Zero-range trimers of two identical ³⁹K bosons and one ⁴⁰K atom

Two identical ³⁹K bosons and one ⁴⁰K atom are at rest in the continuum, with orbital angular momentum L = 0. Units are such that ħ²/2m = 1 and 39/40. The ³⁹K–⁴⁰K and ³⁹K–³⁹K pairs have zero-range s-wave forces, which act only while the third particle's wave number q is below Λ = 1. The scattering length is a₁ = −50, −100, −1000, ∞, 5000, 300 or 10 for the first, with a₂ = −300. Enclose the trimers' energies E = −B.

Bounds and ranges are rounded outwards (lower ends down, upper ends up), with λ and each entry of Schur's maximum rounded up. Percentage excesses come from the printed bounds.

Counting levels. Below the dimer threshold, the number of levels under −B equals the number of eigenvalues above 1 of the Skorniakov–Ter-Martirosian kernel K(q, q′) on 0 < q < Λ (Birman–Schwinger). With k = ħ²/2m, a pair ij and its spectator l have kinetic energy κp² + νq², where κ = kᵢ + kⱼ and ν = kₗ + kᵢkⱼ/κ, and d(q) is the pair's inverse scattering amplitude. Passing a particle k from a pair κ to a pair κ′ contributes w/(π sin φ) times the Legendre function Q₀(z) = artanh(1/z), where sin φ = k/√(κκ′) and w counts the exchanges:
³⁹K–⁴⁰K has κ = 79/40 and ν = 118/79, so d₁(q) = √(0.7563q² + (40/79)B) − 1/a₁;
³⁹K–³⁹K has κ = 2 and ν = 59/40, so d₂(q) = √((59/80)q² + (1/2)B) − 1/a₂;
w = 1 and sin φ ≈ 0.4937 give K₁₁ ≈ 0.6448 Q₀[((79/40)q² + (79/40)q′² + B)/((39/20)qq′)]/√(d₁(q) d₁(q′));
w = √2 and sin φ ≈ 0.5032 give K₁₂ ≈ 0.8947 Q₀[(2q² + (79/40)q′² + B)/(2qq′)]/√(d₁(q) d₂(q′)).
K is symmetric, and its other blocks vanish. These decimals are rounded, and everything is calculated from the unrounded κ, ν and sin φ.

Scale invariance. At B = 1/a = 0 and without the cut-off, each block multiplies q^(is − 1/2) by 2w sinh(φs)/[s sin 2φ cosh(πs/2)], with q measured in units of √κ. At s = 0 these form the matrix [1.2026, 1.7148; 1.7148, 0], whose top eigenvalue is at most λ = 2.419. It falls to 1 at s₀ ∈ [1.00626, 1.00627], so when every a is infinite there is an Efimov tower, with energy ratios tending to exp(2π/s₀) ≈ 515. Since Q₀ is positive and falls as B grows, Schur's test rules out levels below −B if d(q) ≥ λq√(ν/κ) for all q < Λ. Take a₁ = −100. The worst q is Λ, so B ≤ max of κ(λΛ√(ν/κ) + 1/a)² − νΛ², that is of 7.17 and 7.13.

Sharper tests. A trace of K² or K⁴ below 1 also excludes levels. For two-sided bounds, K is interpolated at n Gauss points on each of about 5 panels (more at shallower depths). Analyticity bounds the error in the Hilbert–Schmidt norm by a δ ∝ 3⁻ⁿ, and no eigenvalue moves by more. For the lowest level:
test | B ≥ | B ≤ | its excess over the best lower bound | time
Schur's test | – | 7.17 | 12389% | <0.01 s
tr K² < 1 | – | 0.0974 | 70% | 0.06 s
tr K⁴ < 1 | – | 0.0618 | 7.6% | 0.07 s
n = 7, δ ≈ 0.087 | 0.033 | 0.095 | 65% | 0.09 s
n = 10, δ ≈ 0.0032 | 0.0563 | 0.0586 | 2.1% | 0.09 s
n = 14, δ ≈ 4.0×10⁻⁵ | 0.057395 | 0.057423 | 0.025% | 0.1 s
n = 19, δ ≈ 1.6×10⁻⁷ | 0.05740872 | 0.05740897 | 0.00044% | 0.1 s
At that level K's largest eigenvalues in size are about 1.000, −0.506, 0.205, −0.104 and 0.041; all but the 1 are slack in the traces. The leading eigenvector is 66% ³⁹K–⁴⁰K and 34% ³⁹K–³⁹K. As the depth below threshold shrinks, the three highest eigenvalues rise (uncertified; the trace runs over all, unrounded):
depth | first | second | third | tr K²
6 | 0.0549 | 0.00029 | 1.9×10⁻⁶ | 0.003776
0.6 | 0.4207 | 0.0276 | 0.00200 | 0.2230
0.06 | 0.9903 | 0.1998 | 0.0398 | 1.284
0.006 | 1.391 | 0.4744 | 0.1505 | 2.750
0.0006 | 1.603 | 0.7211 | 0.2983 | 4.041
6×10⁻⁶ | 1.705 | 0.9201 | 0.4831 | 5.202
6×10⁻⁸ | 1.708 | 0.9312 | 0.5020 | 5.308

The spectrum, with n = 19 (14 for the last column) and up to five levels. Depths are measured from the threshold.
a₁ | threshold B | depths of the levels | any other is shallower than
−50 | 0 | [0.05299, 0.05300] | 1×10⁻⁹
−100 | 0 | [0.05740, 0.05741] | 1×10⁻⁹
−1000 | 0 | [0.06154, 0.06155]; [6.823×10⁻⁵, 6.824×10⁻⁵] | 1×10⁻⁹
∞ | 0 | [0.06201, 0.06202]; [8.827×10⁻⁵, 8.828×10⁻⁵] | 1×10⁻⁹
5000 | 7.900×10⁻⁸ | [0.06210, 0.06211]; [9.246×10⁻⁵, 9.247×10⁻⁵]; [5.629×10⁻⁸, 5.630×10⁻⁸] | 1×10⁻⁹
300 | 2.194×10⁻⁵ | [0.06356, 0.06357]; [0.0001493, 0.0001494] | 2×10⁻⁹
10 | 0.01975 | [0.09937, 0.09938] | 2×10⁻⁶
At a₁ = −50, −100 and −1000 the trimer is Borromean, as no pair binds.